Quantum Max Cut on a graph with 6 vertices and 6 edges, with weights

On 6 qubits, hᵢⱼ = (1 − SWAPᵢⱼ)/2 projects on a singlet. Bound the top eigenvalue λ of Σ w hᵢⱼ over the 6 edges:
w = 3 on 4–5, 4–6, 5–6
w = 2 on 2–3
w = 1 on 1–2, 3–4

Bounds are rounded outwards (lower ones down, upper ones up). Percentages come from the printed bounds, and the share of λ that the matching achieves is rounded down.

Any state's score bounds λ from below. A maximum cut, {1,3,5,6} | {2,4}, misses 5–6, and scores 10/2 as a product state. Singlets on the matching 2–3, 4–6 leave 1/4 on the other edges, and score 5 + 8/4 = 7.

From above, a star of d edges has Σh ≤ (d+1)/2, so the positive parts of 2⟨h⟩ − 1 form a fractional matching. Its dual, yᵢ + yⱼ ≥ w with y = 3/2 on {4,5,6} and 1 on {2,3} (0 elsewhere), gives λ ≤ (13 + 6.5)/2 = 9.75.

Squares of Hermitian operators are nonnegative, and expand by h² = h and {hᵢⱼ, hᵢₖ} = (hᵢⱼ + hᵢₖ − hⱼₖ)/2.
  (3 − 2(h₁₂ + h₂₃))² = 9 − 6(h₁₂ + h₂₃) − 2h₁₃, weight 1
  (3 − 2(h₂₃ + h₃₄))² = 9 − 6(h₂₃ + h₃₄) − 2h₂₄, weight 1
  (3 − 2(h₄₅ + h₄₆ + h₅₆))² = 9 − 6(h₄₅ + h₄₆ + h₅₆), weight 3
The weighted sum is ≥ 0, with constant 9 + 9 + 3×9 = 45. Dropping non-edges, each coefficient of −h should reach 6w:
  1–2: 6
  2–3: 2×6 = 12
  3–4: 6
  4–5, 4–6: 3×6 = 18
  5–6: 3×6 = 18
So λ ≤ 45/6 = 7.5.

An eigenstate of total spin 0 attains this, so λ = 7.5 exactly, and the stars are 30% off. At level k of a hierarchy, a semidefinite program finds the best sum of squares of degree-k polynomials in Paulis or swaps:
  Pauli level 1 (11 moments): λ ≤ 9.6251, 28% off
  swap level 1 (38 moments): λ ≤ 7.50001, <0.001% off

Total spin 3 scores 0. For each lower total spin S, the top eigenvalue, and its bound from swap level 1 with ⟨hS²⟩ = S(S+1)⟨h⟩ imposed:
  S = 2, irrep [5,1], dimension 6 − 1 = 5: x/2 ≈ 4.903, where x⁴ − 17x³ + 82x² − 116x + 36 = 0; bound 4.903
  S = 1, irrep [4,2], dimension 15 − 6 = 9: 7.184; bound 7.227
  S = 0, irrep [3,3], dimension 20 − 15 = 5: 7.5; bound 7.501
Only S = 0 has a bound reaching λ.

By the printed squares alone, the matching achieves 7/7.5 ≥ 93.3% of λ.